LiBe⁶⁺ at a bond length of 1.5: a moment bootstrap for the energy, and which identities to add

An electron moves around two fixed nuclei on the z axis: A, of charge 4, at z = −0.75, and B, of charge 3, at z = 0.75. Its distances are a from A and b from B. E is the ground-state energy. In atomic units, without the constant Coulomb energy between A and B,
  H = −∇²/2 + V, with V = −4/a − 3/b.
A large variational calculation gives E ≈ −10.02255 (computed), and the continuum starts at 0. The task is to prove a lower bound without a basis set.

Use the prolate spheroidal coordinates λ = 2(a + b)/3 and μ = 2(a − b)/3, and let p = λ² − μ², so that λ ≥ 1, −1 ≤ μ ≤ 1 and V = 4μ/(3p) − 28λ/(3p). The lowest state is unique and has no nodes, so it is a function of λ and μ. With Δ = ∇²,
  |∇λ|² = 16(λ² − 1)/(9p), |∇μ|² = 16(1 − μ²)/(9p), ∇λ·∇μ = 0, Δλ = 32λ/(9p), Δμ = −32μ/(9p).

Let ψ be the lowest state, ⟨X⟩ the mean of X with weight |ψ|², and g = ∇ ln ψ. For any function f, ⟨f(H − E)⟩ = 0, which after integrating by parts reads
  ⟨f|g|²/2 + f(V − E) − Δf/4⟩ = 0.
For any vector field Y, integrating by parts gives
  ⟨Y·g + div Y/2⟩ = 0,
where div(h∇v) = ∇h·∇v + hΔv. Here Y and ∇f must stay bounded near the charges, have no jumps, and grow at most like a power, so that no boundary term is left. The bootstrap keeps a few of these identities, forgets that they come from a wave function, and allows any probability distribution of the configuration and of g that satisfies them. The bound is the lowest energy of any allowed distribution. An identity that this distribution already satisfies can't improve it alone. One that it violates may not either, if other distributions tie with it. To prove a bound, add the identities with multipliers, so that f and Y become sums. Completing the square in g gives
  ⟨f(V − E) − Δf/4 + div Y/2 − |Y|²/(2f)⟩ ≤ 0, provided that f ≥ 0.
So if the function in these brackets is nowhere negative with E₀ in place of E, then (E − E₀)⟨f⟩ ≥ 0, and E ≥ E₀. “Proved” means that this was verified rigorously for all configurations by Bernstein subdivision. Proved bounds are rounded down, and the gaps and their percentages come from the bounds and E as printed. Limits are for ε → 0⁺, and a vanishing probability can still add to a mean that is large there. The distributions are rounded, so they meet even the kept identities only to within about 3% of their terms.

Each round scans a list of 28 simple identities for single additions, taking each f with its matching Y. It also looks for groups, by adding all the identities up to some degree and, if they gain, dropping the least useful in turn. It sets aside additions that gain too little, are numerically doubtful, or would bring more than 6 new identities or 17 in all. Of the rest it keeps the one with the largest estimate of ln(old gap/new gap)/(n + 1), even if another has a better bound. Here n is the number of identities added, and the gap is to the computed E. Any other additions shown are picked afterwards, and only if their bounds are worse and don't nearly tie. The tests on the distributions also come afterwards, and play no part in the choice.

Start with (1) and (2):
  (1) f = 1: ⟨|g|²⟩/2 + 4⟨μ/p⟩/3 − 28⟨λ/p⟩/3 − E = 0.
  (2) Y = ∇λ: ⟨∇λ·g⟩ + 16⟨λ/p⟩/9 = 0.
With f = 1 and Y = 6∇λ, E ≥ −32 is proved, which leaves a gap of 22 to the computed E.
The allowed distribution with the lowest energy is about this one (computed), which no wave function has:
  probability 1 at λ = 1/ε + 1, μ = 0 (far away, in the midplane), with g = −6∇λ
  probability 12ε at λ = 1, μ = ε − 1 (at A), with g = −6∇λ

Round 1. Some of the candidate identities, tested on this distribution with E = −32:
  (3) f = λ: ⟨λ|g|²⟩/2 − 8⟨λ/p⟩/9 − 28⟨λ²/p⟩/3 + 4⟨λμ/p⟩/3 − E⟨λ⟩ = 0.
    Here the left side tends to +∞.
  (4) Y = λ∇λ: ⟨λ∇λ·g⟩ + 8⟨λ²/p⟩/3 − 8⟨1/p⟩/9 = 0.
    Here the left side tends to −∞.
  (5) Y = λ∇μ: ⟨λ∇μ·g⟩ − 16⟨λμ/p⟩/9 = 0.
    Here the left side is 0 + 10.7 ≈ 10.7.
  (6) f = μ: ⟨μ|g|²⟩/2 + 8⟨μ/p⟩/9 − 28⟨λμ/p⟩/3 + 4⟨μ²/p⟩/3 − E⟨μ⟩ = 0.
    Here the left side is 0 − 5.3 + 56.0 + 8.0 + 0 ≈ 58.7.
  (7) Y = μ∇λ: ⟨μ∇λ·g⟩ + 16⟨λμ/p⟩/9 = 0.
    Here the left side is 0 − 10.7 ≈ −10.7.
  (8) Y = μ∇μ: ⟨μ∇μ·g⟩ + 8⟨1/p⟩/9 − 8⟨μ²/p⟩/3 = 0.
    Here the left side is 0 + 5.3 − 16.0 ≈ −10.7.
Adding identities to those kept so far would give (computed):
  (3) and (4): E ≥ −31.4
  (5): E ≥ −25.1
  (6) and (7): E ≥ −29.8
  (8): E ≥ −11.2
Keep (8). With f = 1 and Y = 3.3∇λ − 3μ∇μ, E ≥ −11.24 is proved, which leaves a gap of 1.2.
The allowed distribution with the lowest energy is about this one (computed), which no wave function has:
  probability 1 at λ = 1.162, μ = −0.86 (0.23 from A), with g = −3.3∇λ − 2.58∇μ

Round 2. Some of the candidate identities, tested on this distribution with E = −11.24:
  (5) as above.
    Here the left side is −2.27 + 2.91 ≈ 0.64.
  (7) as above.
    Here the left side is 2.89 − 2.91 ≈ −0.02.
  (9) Y = ∇μ: ⟨∇μ·g⟩ − 16⟨μ/p⟩/9 = 0.
    Here the left side is −1.96 + 2.50 ≈ 0.54.
  (6) as above.
    Here the left side is −6.9 − 1.3 + 15.3 + 1.6 − 9.7 ≈ −1.0.
  (10) f = μ²: ⟨μ²|g|²⟩/2 − 8⟨1/p⟩/9 + 8⟨μ²/p⟩/3 − 28⟨λμ²/p⟩/3 + 4⟨μ³/p⟩/3 − E⟨μ²⟩ = 0.
    Here the left side is 6.0 − 1.5 + 3.2 − 13.1 − 1.4 + 8.3 ≈ 1.5.
  (11) Y = μ²∇λ: ⟨μ²∇λ·g⟩ + 16⟨λμ²/p⟩/9 = 0.
    Here the left side is −2.49 + 2.50 ≈ 0.01.
Adding identities to those kept so far would give (computed):
  (5): E ≥ −10.87
  (7): no gain (meaning under about 1% of what is left to gain)
  (9): E ≥ −10.84
  (6) and (7): E ≥ −10.95
  (10) and (11): E ≥ −10.45
Keep (10) and (11). Leaving one of them out would give, for example (computed):
  (10) alone: E ≥ −11.09
  (11) alone: no gain
With f = 1 + 0.8μ² and Y = (3.1 + 2.6μ²)∇λ − 4.36μ∇μ, E ≥ −10.47 is proved, which leaves a gap of 0.45.
The allowed distribution with the lowest energy is about this one (computed), which no wave function has:
  probability 0.82 at λ = 1.17, μ = −0.7 (0.35 from A), with g = −3.14∇λ − 2.19∇μ
  probability 0.18 at λ = 1.17, μ = −1 (on the axis, 0.13 from A), with g = −3.17∇λ − 2.42∇μ

Round 3. Some of the candidate identities, tested on this distribution with E = −10.47:
  (3) as above.
    Here the left side is 7.8 − 1.5 − 18.2 − 1.8 + 12.2 ≈ −1.5.
  (4) as above.
    Here the left side is −3.43 + 5.19 − 1.26 ≈ 0.50.
  (6) as above.
    Here the left side is −5.1 − 1.0 + 12.5 + 1.3 − 7.9 ≈ −0.2.
  (7) as above.
    Here the left side is 2.36 − 2.37 ≈ −0.01.
  (5) as above.
    Here the left side is −2.17 + 2.37 ≈ 0.20.
Adding identities to those kept so far would give (computed):
  (3) and (4): E ≥ −10.44
  (5): E ≥ −10.32
  (7): no gain
  (5), (6) and (7): E ≥ −10.18
Keep (5), (6) and (7). Leaving one of them out would give, for example (computed):
  (6) and (7) alone: E ≥ −10.41
  (5) and (6) alone: E ≥ −10.30
With f = 1 − 0.536μ + 0.21μ² and Y = (2.62 − 1.8μ + 1.2μ²)∇λ + (1.4λ − 2.994μ)∇μ, E ≥ −10.181 is proved, which leaves a gap of 0.16.
The allowed distribution with the lowest energy is left out, because once rounded it would make an addition that gains look useless.

Round 4. Some of the candidate identities:
  (12) f = λ²: ⟨λ²|g|²⟩/2 + 8⟨1/p⟩/9 − 8⟨λ²/p⟩/3 − 28⟨λ³/p⟩/3 + 4⟨λ²μ/p⟩/3 − E⟨λ²⟩ = 0.
  (13) Y = λ²∇λ: ⟨λ²∇λ·g⟩ + 32⟨λ³/p⟩/9 − 16⟨λ/p⟩/9 = 0.
  (14) f = λ²μ: ⟨λ²μ|g|²⟩/2 + 8⟨μ/p⟩/9 − 16⟨λ²μ/p⟩/9 − 28⟨λ³μ/p⟩/3 + 4⟨λ²μ²/p⟩/3 − E⟨λ²μ⟩ = 0.
  (15) Y = λ²μ∇λ: ⟨λ²μ∇λ·g⟩ + 32⟨λ³μ/p⟩/9 − 16⟨λμ/p⟩/9 = 0.
Adding identities to those kept so far would give (computed):
  (12) and (13): no gain
  (4), (9) and (12): E ≥ −10.104
  (14) and (15): no gain
  (9): E ≥ −10.158
  (3) and (4): E ≥ −10.140
Keep (4), (9) and (12). Leaving one of them out would give, for example (computed):
  (9) and (12) alone: E ≥ −10.158
  (4) and (12) alone: E ≥ −10.142
With f = 1 − 0.6μ + 0.03λ² + 0.204μ² and Y = (2.706 + 0.45λ − 1.9μ + 0.64μ²)∇λ + (1.4 + 0.3λ − 3.136μ)∇μ, E ≥ −10.107 is proved, which leaves a gap of 0.084.
The allowed distribution with the lowest energy is about this one (computed), which no wave function has:
  probability 0.433 at λ = 1.414, μ = −0.71 (0.53 from A), with g = −3.16∇λ − 2.55∇μ
  probability 0.33 at λ = 1.036, μ = −0.7 (0.25 from A), with g = −3.1∇λ − 2.52∇μ
  probability 0.15 at λ = 1.156, μ = −1 (on the axis, 0.12 from A), with g = −3.13∇λ − 2.65∇μ
  probability 0.033 at λ = 1.2, μ = −1 (on the axis, 0.15 from A), with g = −3.13∇λ − 2.65∇μ
  probability 0.029 at λ = 2.16, μ = 0.95 (0.91 from B), with g = −3.25∇λ + 1.23∇μ
  probability 0.025 at λ = 1, μ = 0.84 (between A and B, 0.12 from B), with g = −3∇λ + 1.39∇μ

Round 5. Some of the candidate identities, tested on this distribution with E = −10.107:
  (16) f = μ³: ⟨μ³|g|²⟩/2 − 8⟨μ/p⟩/3 + 16⟨μ³/p⟩/3 − 28⟨λμ³/p⟩/3 + 4⟨μ⁴/p⟩/3 − E⟨μ³⟩ = 0.
    Here the left side is −3.24 + 2.78 − 4.06 + 8.29 + 1.04 − 4.16 ≈ 0.65.
  (17) Y = μ³∇λ: ⟨μ³∇λ·g⟩ + 16⟨λμ³/p⟩/9 = 0.
    Here the left side is 1.54 − 1.58 ≈ −0.04.
  (18) Y = λμ∇μ: ⟨λμ∇μ·g⟩ + 8⟨λ/p⟩/9 − 8⟨λμ²/p⟩/3 = 0.
    Here the left side is 1.65 + 1.51 − 3.13 ≈ 0.03.
  (3) as above.
    Here the left side is 9.3 − 1.5 − 18.8 − 1.6 + 12.7 ≈ 0.1.
  (19) Y = μ²∇μ: ⟨μ²∇μ·g⟩ + 16⟨μ/p⟩/9 − 32⟨μ³/p⟩/9 = 0.
    Here the left side is −0.92 − 1.86 + 2.71 ≈ −0.07.
Adding identities to those kept so far would give (computed):
  (16) and (17): E ≥ −10.063
  (18): no gain
  (3): E ≥ −10.103
  (19): E ≥ −10.094
Keep (16) and (17). Leaving one of them out would give, for example (computed):
  (16) alone: E ≥ −10.086
  (17) alone: E ≥ −10.103
With f = 1 − 0.635μ + 0.03λ² + 0.3095μ² + 0.15μ³ and Y = (2.6629 + 0.46λ − 2μ + 0.982μ² + 0.44μ³)∇λ + (1.5 + 0.38λ − 3.036μ)∇μ, E ≥ −10.065 is proved, which leaves a gap of 0.042.
The allowed distribution with the lowest energy is about this one (computed), which no wave function has:
  probability 0.426 at λ = 1.108, μ = −0.9 (0.16 from A), with g = −3.11∇λ − 2.66∇μ
  probability 0.22 at λ = 1.066, μ = −0.46 (0.45 from A), with g = −3.08∇λ − 2.4∇μ
  probability 0.2 at λ = 1.531, μ = −0.92 (0.46 from A), with g = −3.16∇λ − 2.71∇μ
  probability 0.14 at λ = 1.553, μ = −0.46 (0.82 from A), with g = −3.15∇λ − 2.46∇μ
  probability 0.008 at λ = 2.2, μ = 1 (on the axis, 0.90 from B), with g = −3.19∇λ + 0.72∇μ
  probability 0.006 at λ = 1, μ = 0.87 (between A and B, 0.098 from B), with g = −2.98∇λ + 0.939∇μ

Round 6. Some of the candidate identities, tested on this distribution with E = −10.065:
  (19) as above.
    Here the left side is −1.03 − 2.06 + 3.05 ≈ −0.04.
  (20) f = λμ: ⟨λμ|g|²⟩/2 + 4⟨λμ²/p⟩/3 − 28⟨λ²μ/p⟩/3 − E⟨λμ⟩ = 0.
    Here the left side is −6.8 + 1.6 + 14.7 − 9.0 ≈ 0.5.
  (21) Y = λμ∇λ: ⟨λμ∇λ·g⟩ + 8⟨λ²μ/p⟩/3 − 8⟨μ/p⟩/9 = 0.
    Here the left side is 3.05 − 4.21 + 1.03 ≈ −0.13.
  (3) as above.
    Here the left side is 9.3 − 1.5 − 18.9 − 1.8 + 12.6 ≈ −0.3.
Adding identities to those kept so far would give (computed):
  (19): E ≥ −10.039
  (20) and (21): E ≥ −10.060
  (21): E ≥ −10.060
  (3): no gain
Keep (19). With f = 1 − 0.287μ + 0.02λ² + 0.0189μ² + 0.16μ³ and Y = (2.8556 + 0.314λ − 0.9μ + 0.015μ² + 0.5μ³)∇λ + (2 + 0.06λ − 2.552μ − 1.1μ²)∇μ, E ≥ −10.0393 is proved, which leaves a gap of 0.017.
One more round was tried, but did not end in a better proved bound.

With 14 identities, the gap is 0.076% of the first one, and 0.17% of the binding energy.